Bound states of a waveguide junction with three leads

· · · ↑ · · ·
· · A B · · ·
· · C · · · ·
· D E F G · ↑
· · H I J K L
← M N O P · ·
· Q · · · · ·

The lettered columns are 2, 2, 2, 2, 1 and 2 wide, and the rows, from the top, 2, 1, 1, 2, 2 and 1 high. Each arrow continues its row or column to infinity. With hard walls, bound the eigenvalues λₙ of −∇² below the continuum.

Bounds are rounded outwards (lower ones down, upper ones up). Gaps and binding energies come from the printed numbers.

The leads are 2 wide, so the continuum's edge is π²/4 = 2.467401. Cutting off the leads and separating these pieces, with Neumann conditions on all sides that aren't entirely wall, can only lower any level that lies below the edge:

piece | size | hard on | levels/π²
AB | 4×2 | left, right | (1/4)² + 0 = 1/16; too high: (1/2)² + 0 = 1/4
C | 2×1 | left, right | too high: (1/2)² + 0 = 1/4
D | 2×1 | left, bottom, top | too high: (1/4)² + 1 = 17/16
EHN | 2×5 | bottom | 0 + (1/10)² = 1/100; 0 + (3/10)² = 9/100; too high: 0 + (1/2)² = 1/4
FGIJOP | 4×5 | bottom, top | 0 + (1/5)² = 1/25; (1/4)² + (1/5)² = 41/400; 0 + (2/5)² = 4/25; (1/4)² + (2/5)² = 89/400; too high: (1/2)² + (1/5)² = 29/100
K | 1×2 | bottom, top | too high: 0 + (1/2)² = 1/4
L | 2×2 | right, bottom | (1/4)² + (1/4)² = 1/8; too high: (1/4)² + (3/4)² = 5/8
MQ | 2×3 | bottom, top | 0 + (1/3)² = 1/9; too high: (1/2)² + (1/3)² = 13/36

With nine values below 1/4, at most nine levels lie there. Hard walls around EFGHIJNOP (6×5, with 61/900, 34/225 and 169/900) prove at least three.

Cut each lead off. A hard wall at the cut raises the levels. A Robin wall with the coefficient κ = √(t − ε), where t is that lead's threshold, can only lower any level that lies below the energy ε. With ε at the edge, finite elements (Lehmann–Goerisch from below, Ritz from above) bracket the count:

lead kept, in widths | Robin levels ≥ | hard levels ≤ | count | time
0 | 0.6268, 1.304, 1.694, 1.869, 1.937, 2.068, 2.401, 2.526 | 0.6274, 1.314, 1.727, 2.192, 2.290, 2.593 | 5 to 7 | 0.4 s
1/2 | 0.6271, 1.309, 1.715, 2.002, 2.082, 2.218, 2.414, 2.524 | 0.6272, 1.311, 1.720, 2.085, 2.179, 2.400, 2.500 | 6 to 7 | 0.5 s
3/2 | 0.6271, 1.309, 1.717, 2.037, 2.121, 2.270, 2.421, 2.507 | 0.6272, 1.311, 1.718, 2.044, 2.131, 2.300, 2.447, 2.589 | 7 | 0.7 s

Putting ε at each level gives the lower bounds below, and trial tails that decay at the rate κ give the upper ones. Binding is the edge minus the upper bound.

n | κ | lower | upper | binding/edge | gap/binding
1 | 1.356 | 0.627134 | 0.627136 | 74.6% | 0.00011%
2 | 1.075 | 1.31001 | 1.31004 | 46.9% | 0.0026%
3 | 0.8656 | 1.71784 | 1.71788 | 30.4% | 0.0053%
4 | 0.6531 | 2.04066 | 2.04070 | 17.3% | 0.0094%
5 | 0.5841 | 2.12600 | 2.12605 | 13.8% | 0.015%
6 | 0.4288 | 2.28339 | 2.28343 | 7.46% | 0.022%
7 | 0.1929 | 2.43009 | 2.43015 | 1.51% | 0.16%

So exactly seven levels lie below the edge. The maps give the trial probabilities in percent (uncertified), with the sign of ψ, or ± where both signs matter.

n = 1, with under 1% in the leads:
 · <1 <1  ·  ·  ·
 · <1  ·  ·  ·  ·
<1  2  3  1  ·  ·
 · 13 37 15 <1 <1
<1  6 17  6  ·  ·
<1  ·  ·  ·  ·  ·

n = 2, with under 1% in the leads:
  ·  <1  <1   ·   ·   ·
  ·  −1   ·   ·   ·   ·
 <1  −4  ±1  +2   ·   ·
  · −22 ±10 +31  +2  <1
 −1 −13  ±4  +9   ·   ·
 <1   ·   ·   ·   ·   ·

n = 3, with under 1% in the leads (rounding makes the sum 99%):
  ·  −1  <1   ·   ·   ·
  ·  −3   ·   ·   ·   ·
 <1 −11  −7  −1   ·   ·
  · ±11 ±15  ±4  <1  <1
 +4 +15 +21  +6   ·   ·
 <1   ·   ·   ·   ·   ·

n = 4, with 9% in the leads:
  ·  <1  <1   ·   ·   ·
  ·  <1   ·   ·   ·   ·
 <1  <1  <1  +2   ·   ·
  ·  ±1  ±3 +11  +3  +3
+41 +12  −9  −2   ·   ·
 +4   ·   ·   ·   ·   ·

n = 5, with 11% in the leads:
  · +34 +34   ·   ·   ·
  ·  +8   ·   ·   ·   ·
 <1  +2  −1  <1   ·   ·
  ·  ±1  −3  ±1  <1  <1
 <1  <1  +2  +3   ·   ·
 <1   ·   ·   ·   ·   ·

n = 6, with 25% in the leads:
  ·  <1  <1   ·   ·   ·
  ·  <1   ·   ·   ·   ·
 <1  <1  −1  <1   ·   ·
  ·  +3  −5  ±6 +12 +31
−12  +3  ±1  <1   ·   ·
 −1   ·   ·   ·   ·   ·

n = 7, with 22% in the leads:
  ·  ±1  −8   ·   ·   ·
  ·  +4   ·   ·   ·   ·
 <1 +12  ±2  −3   ·   ·
  ·  ±7  ±6  ±6  <1  <1
 +4  −5  ±5 +15   ·   ·
 <1   ·   ·   ·   ·   ·